A one-dimensional mixture of four Bose gases with contact repulsion

Spinless particles fill an infinite line, with ħ = 1, total density 1 and pair potentials λc δ(x − x′). We bound the ground-state energy per particle, E, at λ = 0.05, 0.2, 1 and 10.

Species | Density | Mass | c with A | c with B | c with C | c with D
A (boson) | 0.2 | 1 | 2 | 1 | 2 | 0
B (boson) | 0.2 | 2 | 1 | 4 | 2 | 3
C (boson) | 0.2 | 2 | 2 | 2 | 3 | 1
D (boson) | 0.4 | 1 | 0 | 3 | 1 | 4

Bounds on E and e(γ) are rounded outwards (lower ones down, upper ones up). Gaps come from the printed numbers.

A Lieb–Liniger gas of density n, inverse mass μ and coupling g has the energy density μn³e(γ)/2, with γ = g/(μn). Here e rises from γ at weak coupling to π²/3, and is enclosed from its integral equation, at the unrounded γ. The lowest state of any symmetry is bosonic, so this is a lower bound for any set of species that share μ and g. Split H into such pieces, where the μ's of those that hold a species add to at most its 1/mass, and the g's of those that hold a pair to at most its λc. The pieces' energies add to a lower bound.

λ | Piece | n | μ | g | γ | e(γ) ≥ | Energy
0.05 | ABC | 0.6 | 0.11 | 0.05 | 0.758 | 0.5143 | 0.00611
0.05 | BCD | 0.8 | 0.15 | 0.05 | 0.417 | 0.3136 | 0.01204
0.05 | AC | 0.4 | 0.24 | 0.05 | 0.521 | 0.3786 | 0.00291
0.05 | BD | 0.6 | 0.24 | 0.1 | 0.694 | 0.4796 | 0.01243
0.05 | D | 0.4 | 0.61 | 0.05 | 0.205 | 0.1682 | 0.00328
So E ≥ 0.0367.
0.2 | ABC | 0.6 | 0.1 | 0.2 | 3.33 | 1.435 | 0.01550
0.2 | BCD | 0.8 | 0.16 | 0.2 | 1.56 | 0.8874 | 0.03635
0.2 | AC | 0.4 | 0.234 | 0.2 | 2.14 | 1.096 | 0.00821
0.2 | BD | 0.6 | 0.234 | 0.4 | 2.85 | 1.311 | 0.03313
0.2 | D | 0.4 | 0.606 | 0.2 | 0.825 | 0.5503 | 0.01067
So E ≥ 0.1038.
1 | ABC | 0.6 | 0.11 | 1 | 15.2 | 2.577 | 0.0306
1 | BCD | 0.8 | 0.24 | 1 | 5.21 | 1.802 | 0.1107
1 | AC | 0.4 | 0.15 | 0.59 | 9.83 | 2.298 | 0.0110
1 | BD | 0.6 | 0.15 | 1.2 | 13.3 | 2.501 | 0.0405
1 | A | 0.2 | 0.74 | 0.41 | 2.77 | 1.289 | 0.0038
1 | D | 0.4 | 0.61 | 1.8 | 7.38 | 2.083 | 0.0407
So E ≥ 0.237. Unused coupling: AC 0.41, BB 0.8, BD 0.8, CC 0.41.
10 | BCD | 0.8 | 0.5 | 10 | 25.0 | 2.823 | 0.3613
10 | A | 0.2 | 1 | 20 | 100 | 3.162 | 0.0126
10 | D | 0.4 | 0.5 | 30 | 150 | 3.203 | 0.0512
So E ≥ 0.425. Unused coupling: AB 10, AC 20, BB 30, BC 10, BD 20, CC 20.

From above, a group of species shares one Lieb–Liniger wavefunction, with μ averaged over its particles and g over its pairs. Groups that overlap are independent, and add the mean field λc n n′ for each two of their species. Separate domains divide the line; n is then the density inside one, and its energy is weighted by its share.

λ | Group | Domain (share) | n | μ | g | γ | e(γ) ≤ | Energy
0.05 | AC | 1 (1) | 0.4 | 0.75 | 0.1125 | 0.375 | 0.2866 | 0.00688
0.05 | BD | 1 (1) | 0.6 | 5/6 | 8/45 | 0.356 | 0.2738 | 0.02464
Mean field adds 0.01000, so E ≤ 0.0416.
0.2 | AC | 1 (0.74) | 20/37 | 0.75 | 0.45 | 1.11 | 0.6919 | 0.03032
0.2 | D | 1 (0.74) | 20/37 | 1 | 0.8 | 1.48 | 0.8542 | 0.04992
0.2 | B | 2 (0.26) | 10/13 | 0.5 | 0.8 | 2.08 | 1.078 | 0.03189
Mean field adds 0.02162, so E ≤ 0.1338.
1 | A | 1 (0.56) | 5/14 | 1 | 2 | 5.60 | 1.8623 | 0.0238
1 | D | 1 (0.56) | 5/7 | 1 | 4 | 5.60 | 1.8623 | 0.1900
1 | BC | 2 (0.44) | 10/11 | 0.5 | 2.75 | 6.05 | 1.9255 | 0.1591
So E ≤ 0.373.
10 | A | 1 (0.57) | 20/57 | 1 | 20 | 57.0 | 3.071 | 0.0378
10 | D | 1 (0.57) | 40/57 | 1 | 40 | 57.0 | 3.071 | 0.3025
10 | BC | 2 (0.43) | 40/43 | 0.5 | 27.5 | 59.1 | 3.079 | 0.2664
So E ≤ 0.607.

Method | λ = 0.05 | λ = 0.2 | λ = 1 | λ = 10
E ≥, pieces of one species (0.04 s per λ) | 0.0170 | 0.0459 | 0.094 | 0.126
E ≥, pieces of up to two species (0.1 s) | 0.0323 | 0.0909 | 0.213 | 0.341
E ≥, pieces of up to three species (0.1 s) | 0.0367 | 0.1038 | 0.237 | 0.425
E ≥, pieces of up to four species (0.1 s) | 0.0367 | 0.1038 | 0.237 | 0.425
E ≤, all independent | 0.0431 | 0.1500 | 0.615 | 5.327
E ≤, one group | 0.0437 | 0.1489 | 0.491 | 1.133
E ≤, all apart | 0.0676 | 0.2162 | 0.617 | 1.150
E ≤, best grouping | 0.0416 | 0.1338 | 0.373 | 0.607
best gap/upper bound | 12% | 22% | 36% | 30%